Bounds on the charge gap of 1,3,5-triazine in the Hubbard model

The molecule is C₃H₃N₃, with the SMILES c1ncncn1. Its six heavy atoms, numbered in that order, have one π orbital each, and the six bonds are 1–2–3–4–5–6 and 1–6. The Hamiltonian is H = −t Σ hᵢⱼ + Σ εᵢnᵢ + U Σ nᵢ↑nᵢ↓, where hᵢⱼ = Σσ (c†ᵢσ cⱼσ + h.c.) hops along a bond. Here t = 1 and U = 1.5, so energies are in units of t. The site energy εᵢ is −0.5 on nitrogens 2, 4 and 6, and 0 elsewhere.

E(N) is the lowest energy of this finite lattice model with N π electrons and any spin. We bound Δ = E(7) + E(5) − 2E(6), the model's ionization energy less its electron affinity.

Bounds are rounded outwards (lower ones down, upper ones up, after a tiny safety margin that can shift even round values). Differences and percentages come from the printed numbers.

The Hückel levels are −2.2656, −1.2808 (twice), 0.7808 (twice) and 1.7656, so six free electrons close a shell below a gap of 2.0616.

energy | N = 5 | N = 6 | N = 7 | second difference
free electrons | −8.3736 | −9.6544 | −8.8736 | 2.0616
least interaction energy | 0 | 0 | 1.5 | 1.5
best determinant found (upper bounds) | −6.859 | −7.345 | −5.859 | 1.972
Lanczos vector (upper bounds) | −7.036 | −7.564 | −6.036 | 2.056

The Lanczos vectors have spins 1/2, 0 and 1/2. To prove Δ > 0, lower bounds on E(5) and E(7) must add up to more than 2×(−7.564) = −15.128. For each N we minimize ⟨H⟩ over moments for which ⟨A†B⟩ is a positive semidefinite matrix and ⟨A†(Σnᵢ − N)⟩ = 0, averaging over the six permutations of the atoms that preserve H, and verify the dual solution in interval arithmetic. For N = 5 and 7 every multiplet has a member with total Sᶻ = ½, so that is fixed too. Rung 0 draws A and B from 1, cᵢσ, nᵢ, nᵢ↑nᵢ↓, cᵢ↑cᵢ↓ and the spins Sᵢ, and each later rung adds a family, all together with adjoints, spin-rotated images and i ↔ j.

rung | added | most moments | seconds | E(5) ≥ | E(6) ≥ | E(7) ≥ | Δ ≥ | Δ ≤
0 | – | 52 | 0.2 | −8.374 | −9.501 | −7.374 | −0.620 | 5.930
1 | nᵢ↓cᵢ↑ on the 6 atoms | 72 | 0.3 | −7.316 | −7.673 | −6.316 | 1.496 | 2.274
2 | Sᶻᵢcⱼ↑ + S⁻ᵢcⱼ↓ on the 6 bonds | 132 | 0.5 | −7.179 | −7.610 | −6.179 | 1.770 | 2.148
3 | Sᶻᵢcₖ↑ + S⁻ᵢcₖ↓ on the 6 pairs i, k two bonds apart | 226 | 1.2 | −7.141 | −7.595 | −6.141 | 1.846 | 2.118
4 | c†c and cc on all 15 pairs (the D, Q and G conditions) | 338 | 3.4 | −7.080 | −7.578 | −6.080 | 1.968 | 2.084
5 | c†ⱼ↓cᵢ↑cᵢ↓ on the 6 bonds | 424 | 4.0 | −7.068 | −7.575 | −6.068 | 1.992 | 2.078
6 | nᵢcⱼ↑ on the 6 bonds | 538 | 6.5 | −7.061 | −7.570 | −6.061 | 2.006 | 2.068
7 | the spin-½ parts of c†cc, one factor per atom, on the 6 connected triples | 955 | 27 | −7.047 | −7.565 | −6.047 | 2.034 | 2.058

Rung 1 is the first to prove Δ > 0. By the last, six electrons are favoured over both 5 and 7 for every chemical potential between −7.564 + 7.047 = −0.517 and −6.047 + 7.564 = 1.517. Rung 5 shows that the determinants' 1.972 is too low. The last brackets on the three energies are 0.011, 0.001 and 0.011 wide, which makes that on Δ 0.024 wide, or 1.2% of the trial states' |Δ|.

Rung 7 gives these bounds when it is told less about the sector.

rung 7 with | E(5) ≥ | E(6) ≥ | E(7) ≥ | Δ ≥ | Δ ≤
no condition on Sᶻ | −7.058 | −7.565 | −6.058 | 2.012 | 2.058
only ⟨Σnᵢ⟩ = N | −7.060 | −7.565 | −6.060 | 2.008 | 2.058

These are some of the last rung's uncertified moments, with the symmetry-averaged trial states' in brackets.

moment | N = 5 | N = 6 | N = 7
⟨n₁⟩ | 0.730 (0.729) | 0.886 (0.886) | 1.063 (1.062)
⟨n₂⟩ | 0.936 (0.938) | 1.114 (1.114) | 1.270 (1.271)
Σ⟨nᵢ↑nᵢ↓⟩ | 0.733 (0.750) | 1.223 (1.226) | 1.733 (1.750)

For other values of U rung 7 gives:

U | E(5) | E(6) | E(7) | Δ ≥ | trial Δ | Δ ≤
1 | [−7.438, −7.434] | [−8.206, −8.204] | [−6.938, −6.934] | 2.032 | 2.040 | 2.044
2 | [−6.704, −6.682] | [−6.983, −6.979] | [−5.204, −5.182] | 2.050 | 2.094 | 2.102
4 | [−5.725, −5.646] | [−5.233, −5.198] | [−2.225, −2.146] | 2.446 | 2.604 | 2.674
8 | [−4.782, −4.643] | [−3.613, −3.554] | [2.718, 2.857] | 5.044 | 5.322 | 5.440
16 | [−4.099, −3.971] | [−2.595, −2.561] | [11.401, 11.529] | 12.424 | 12.680 | 12.748